Intermediate Hamiltonians for the Haken exciton potential in two dimensions

In the continuum in two dimensions, H = −½∇² + V(r) in atomic units, with V(r) = −(1 + 2(e^(−0.5r) + e^(−r)))/r. Bound the lowest level E with |m| = 1 and with |m| = 2, by splitting off a solvable Coulomb Hamiltonian H₀ and projecting the rest on N functions. Errors, in brackets, are relative to the binding energy.

Bounds are rounded outwards (lower ones down, upper ones up), and the Sturmians' κ and Z in the safe direction. Errors come from the printed numbers.

Write H = H₀ + W with W > 0. By Cauchy–Schwarz, W ≥ Σ|i⟩(B⁻¹)ᵢⱼ⟨j| for any N functions, where Bᵢⱼ = ⟨i|1/W|j⟩. Bazley takes H₀'s lowest eigenstates, so the levels are bounded below by those of an N×N matrix, but capped at the first level of H₀ that is left out. Ritz's upper bound uses ⟨i|W|j⟩ in place of B⁻¹. Integrals and eigenvalues are enclosed in interval arithmetic, and errors are measured from the middle of a validated node count's interval. The tables give that matrix's lowest eigenvalue, the cap, and the resulting bounds.

For |m| = 1, −3.18082254 < E < −3.18082252, and the next level is between −0.44833 and −0.44832. The base potential −5/r leaves W = 2(2 − e^(−0.5r) − e^(−r))/r. H₀'s levels begin −50/9, −2 and −50/49, and its first two reduced radial functions are r^(3/2) e^(−10r/3) and (1 − 4r/3)r^(3/2) e^(−2r). In the first, ⟨1/W⟩ ≈ 0.423593, whose inverse 2.36076 replaces ⟨W⟩ ≈ 2.38899. For N = 2, with normalized functions, B ≈ [[0.423593, −0.0367542], [−0.0367542, 0.635553]] and B⁻¹ ≈ [[2.37266, 0.137212], [0.137212, 1.58137]].
N | matrix's lowest | cap | lower | Ritz | lower, next level
1 | −3.1948 | −2 | −3.195 (0.45%) | −3.166 (0.47%) | −2.00 (346%)
2 | −3.18969 | −50/49 | −3.1897 (0.28%) | −3.1764 (0.14%) | −1.021 (128%)
3 | −3.18845 | −50/81 | −3.1885 (0.24%) | −3.1777 (0.098%) | −0.618 (38%)
4 | −3.18795 | −50/121 | −3.1880 (0.23%) | −3.1781 (0.086%) | −0.4510 (0.60%)
6 | −3.18755 | −2/9 | −3.1876 (0.21%) | −3.1784 (0.076%) | −0.4509 (0.57%)

Bound Coulomb states are not complete, but the Sturmians Sₙ, which are r^(3/2) e^(−κr) times Laguerre polynomials orthonormal in the weight 1/r, are. With a base −Z/r, they make H₀ + ½κ² diagonal, with entries κ(n + 1.5) − Z for n = 0, 1, …. Projecting W on Sₙ/r then proves E ≥ −½κ² if that diagonal plus B⁻¹ is positive, and no omitted entry is negative. Any Z ≥ 5 keeps W positive, and Z is taken about as large as the omitted entries allow. The Ritz column uses its own κ, at which −½κ² is its result. For N = 1, κ = 2.533 and Z = 6.3 give the entries −2.5005 and 0.0325, and B⁻¹ ≈ 2.50071 lifts the first to 0.00021. For N = 2, κ = 2.5227 and Z = 8.8 give the entries −5.01595, −2.49325 and 0.02945. Then B ≈ [[0.19735292, 0.020903728], [0.020903728, 0.18378086]], and the sum [[0.1129055, −0.5833698], [−0.5833698, 3.014367]] has determinant 0.000018.
N | κ | Z | lower | Sturmian Ritz | time
1 | 2.533 | 6.3 | −3.209 (0.89%) | −2.90 (8.8%) | 0.1 s
2 | 2.5227 | 8.8 | −3.1821 (0.040%) | −3.158 (0.72%) | 0.3 s
3 | 2.522262 | 11.3 | −3.180903 (0.0025%) | −3.1787 (0.067%) | 0.4 s
4 | 2.5222327 | 13.8 | −3.1808289 (0.00020%) | −3.18063 (0.0061%) | 0.6 s
From below, two Sturmians beat the best result with six bound states.

For |m| = 2, −0.326082 < E < −0.326081, and the next level is between −0.07564 and −0.07563. With the base −5/r, H₀'s levels begin −2, −50/49 and −50/81, and its first two reduced radial functions are r^(5/2) e^(−2r) and (1 − 4r/7)r^(5/2) e^(−10r/7). In the first, ⟨1/W⟩ ≈ 0.579059, whose inverse 1.72694 replaces ⟨W⟩ ≈ 1.78783. For N = 2, with normalized functions, B ≈ [[0.579059, −0.0965429], [−0.0965429, 0.942657]] and B⁻¹ ≈ [[1.75694, 0.179938], [0.179938, 1.07926]].
N | matrix's lowest | cap | lower | Ritz | lower, next level
1 | −0.2731 | −50/49 | −1.021 (213%) | −0.212 (35%) | −1.021 (1250%)
2 | −0.326977 | −50/81 | −0.618 (90%) | −0.3244 (0.52%) | −0.618 (717%)
3 | −0.326996 | −50/121 | −0.414 (27%) | −0.3244 (0.52%) | −0.414 (447%)
4 | −0.327007 | −50/169 | −0.32701 (0.28%) | −0.3246 (0.45%) | −0.296 (291%)
6 | −0.3270003 | −50/289 | −0.32701 (0.28%) | −0.3249 (0.36%) | −0.1731 (129%)
The cap sets the lower bound on E at N = 1, 2 and 3.

With Sturmians, the entries are κ(n + 2.5) − Z. For N = 1, κ = 1.429 and Z = 5 give the entries −1.4275 and 0.0015, and B⁻¹ ≈ 2.48884 lifts the first to 1.1. For N = 2, κ = 1.112 and Z = 5 give the entries −2.22, −1.108 and 0.004. Then B ≈ [[0.354614, 0.0720620], [0.0720620, 0.362041]], and the sum [[0.718838, −0.584957], [−0.584957, 1.77055]] has determinant 0.93.
N | κ | Z | lower | Sturmian Ritz | time
1 | 1.429 | 5 | −1.022 (213%) | −0.155 (52%) | 0.1 s
2 | 1.112 | 5 | −0.619 (90%) | −0.234 (28%) | 0.3 s
3 | 0.91 | 5 | −0.415 (27%) | −0.285 (13%) | 0.4 s
4 | 0.8134 | 5.28 | −0.3309 (1.5%) | −0.308 (5.5%) | 0.6 s
6 | 0.8082 | 6.8 | −0.32660 (0.16%) | −0.3230 (0.95%) | 0.9 s
From below, six Sturmians beat the best result with six bound states.